Confining the equilibrium size of ¹Σ⁺ in two electrons on three charges 1/2 (line with spacings R and 3R/2)

Two electrons move in the continuum around fixed point charges: X(1), X(2) and X(3) lie on a line in that order, with spacings R and 3R/2. In atomic units Ĥ = h₁ + h₂ + 1/r₁₂ + C/R, with h = −∇²/2 − (1/2)/r_X(1) − (1/2)/r_X(2) − (1/2)/r_X(3). Here C/R is the centres' exact repulsion, so C is (1/4)/1 + (1/4)/1.5 + (1/4)/2.5 ≈ 0.517. The point group is C∞v, of whose rotations about the z axis only multiples of 45° are used to sort the states. E(R) is the lowest level in ¹Σ⁺ (totally symmetric). Where is its minimum, with the shape held fixed?

Bounds are rounded outwards (lower ones down, upper ones up), C is rounded down in the bound for small R, and each chord's constant term comes from its rounded slope. Gaps and percentages come from the printed numbers, and the gaps are rounded up.

At each size, h is replaced by certified lower bounds on its levels, and 1/r₁₂ by the smaller (Q r₁₂ Q)⁻¹ on a set Q of orbital pairs. That is Bazley's lower bound on E, and it also gives a ρ below the next level. A normalized ψ of K correlated Gaussians gives the upper bound λ, with residual r = (Ĥ − λ)ψ. For a shift c that makes Ĥ + c positive, (Ĥ − E)(Ĥ − ρ)/(Ĥ + c) ≥ 0. This weighted form of Temple's inequality puts E within the gap μ(ρ + c)/(ρ − λ) of λ, for a certified μ ≥ ⟨r|(Ĥ + c)⁻¹|r⟩, rounded up far enough to cover the rounding of λ. An uncertified scan with a small basis locates the well and guides the choice of sizes. At R = 1.43, where ρ = −0.291 and c = 1.569:

K | λ | weighted gap
8 | −0.4238 | 0.0105·1.278/0.1328 ≤ 0.1011
16 | −0.4278 | 0.00276·1.278/0.1368 ≤ 0.0258
32 | −0.42887 | 0.000516·1.278/0.13787 ≤ 0.00479
64 | −0.429068 | 6.57×10⁻⁵·1.278/0.138068 ≤ 0.000609
128 | −0.4290914 | 5.58×10⁻⁶·1.278/0.1380914 ≤ 0.0000517
256 | −0.42909333 | 5.14×10⁻⁷·1.278/0.13809333 ≤ 0.00000476

The well's lowest upper bound is U = −0.42909333, at R = 1.43. Other sizes, each with its own c, can do with fewer Gaussians where they lie well above that:

R | Bazley | ρ | K | λ | weighted gap | best lower bound L | seconds
0.7 | −0.3248 | −0.121 | 16 | −0.3119 | 0.00218·1.831/0.1909 ≤ 0.0210 | −0.3248 | 13
1.15 | −0.4300 | −0.267 | 64 | −0.420971 | 6.00×10⁻⁵·1.434/0.153971 ≤ 0.000559 | −0.421530 | 13
1.34 | −0.4363 | −0.286 | 128 | −0.4284518 | 5.57×10⁻⁶·1.339/0.1424518 ≤ 0.0000524 | −0.4285042 | 19
1.4 | −0.4364 | −0.289 | 256 | −0.42903256 | 5.40×10⁻⁷·1.292/0.14003256 ≤ 0.00000499 | −0.42903755 | 45
1.417 | −0.4364 | −0.291 | 256 | −0.42908408 | 6.26×10⁻⁷·1.295/0.13808408 ≤ 0.00000588 | −0.42908996 | 54
1.43 | −0.4363 | −0.291 | 256 | −0.42909333 | 5.14×10⁻⁷·1.278/0.13809333 ≤ 0.00000476 | −0.42909809 | 46
1.44 | −0.4362 | −0.292 | 256 | −0.42908335 | 5.67×10⁻⁷·1.28/0.13708335 ≤ 0.00000530 | −0.42908865 | 45
1.46 | −0.4359 | −0.293 | 256 | −0.42902110 | 6.20×10⁻⁷·1.284/0.13602110 ≤ 0.00000586 | −0.42902696 | 41
1.53 | −0.4350 | −0.296 | 128 | −0.4284034 | 6.20×10⁻⁶·1.237/0.1324034 ≤ 0.0000580 | −0.4284614 | 25
1.78 | −0.4280 | −0.301 | 64 | −0.422668 | 7.31×10⁻⁵·1.159/0.121668 ≤ 0.000697 | −0.423365 | 17
2.7 | −0.3913 | −0.301 | 16 | −0.3870 | 0.00375·0.808/0.0860 ≤ 0.0353 | −0.3913 | 17
5.5 | −0.3235 | −0.278 | 8 | −0.3181 | 0.00609·0.629/0.0401 ≤ 0.0956 | −0.3235 | 15
12 | −0.2779 | −0.267 | 8 | −0.2759 | 0.00175·0.63/0.0089 ≤ 0.1239 | −0.2779 | 13

Scaling lengths by R turns R²Ĥ into a kinetic energy plus R times a fixed potential, so R²E is concave and lies above its chords. Between sizes a and b, R²(E − U) is therefore at least its own chord less |U|(R − a)(b − R). Give each size with L > U the reach w = R√((L − U)/|U|), rounded down. By Cauchy–Schwarz, E stays above U between two sizes whose reaches add up to more than the step between them:

R | L − U | w | w + next w, against the step
0.7 | 0.10429333 | 0.345 | 0.497 > 0.45
1.15 | 0.00756333 | 0.152 | 0.2016 > 0.19
1.34 | 0.00058913 | 0.0496 | 0.0655 > 0.06
1.4 | 0.00005578 | 0.0159 | 0.01987 > 0.017
1.417 | 0.00000337 | 0.00397 | —
1.43 | −0.00000476 | no reach | —
1.44 | 0.00000468 | 0.00475 | 0.02285 > 0.02
1.46 | 0.00006637 | 0.0181 | 0.0768 > 0.07
1.53 | 0.00063193 | 0.0587 | 0.2637 > 0.25
1.78 | 0.00572833 | 0.205 | 1.006 > 0.92
2.7 | 0.03779333 | 0.801 | 3.521 > 2.8
5.5 | 0.10559333 | 2.72 | 9.84 > 6.5
12 | 0.15119333 | 7.12 | —

For small R, uniting the centres and dropping the electrons' repulsion (1s², charge 3/2) gives E ≥ −2.25 + 0.5166/R, which is at least 0.33 up to R = 0.2. Its reach there is 0.266, and 0.611 > 0.5 joins it to R = 0.7. For large R, the lowest level of h is above −0.1955 at R = 12 and never falls on stretching (Lieb and Simon), so from there on E ≥ −0.3910 > U. Over all R, then, E is lowest between R = 1.417 and 1.44 (±0.81%). The chords there, rounded down to R²E ≥ 0.87128141 − 1.22289797R and 0.88079959 − 1.22955404R, keep E above −0.4291035 and −0.4290997, so that minimum is in [−0.4291035, −0.42909333]. The minimum is between 0.17909333 and 0.1791035 below separated centres with one 1s electron on a charge 1/2 and one 1s electron on another charge 1/2 (−1/8 − 1/8 = −0.25), a depth known to ±0.0028%. Other ways of breaking up, or of changing shape, may lie lower. Bazley's bounds alone first exceed U at R = 0.7 and 1.78, going outwards.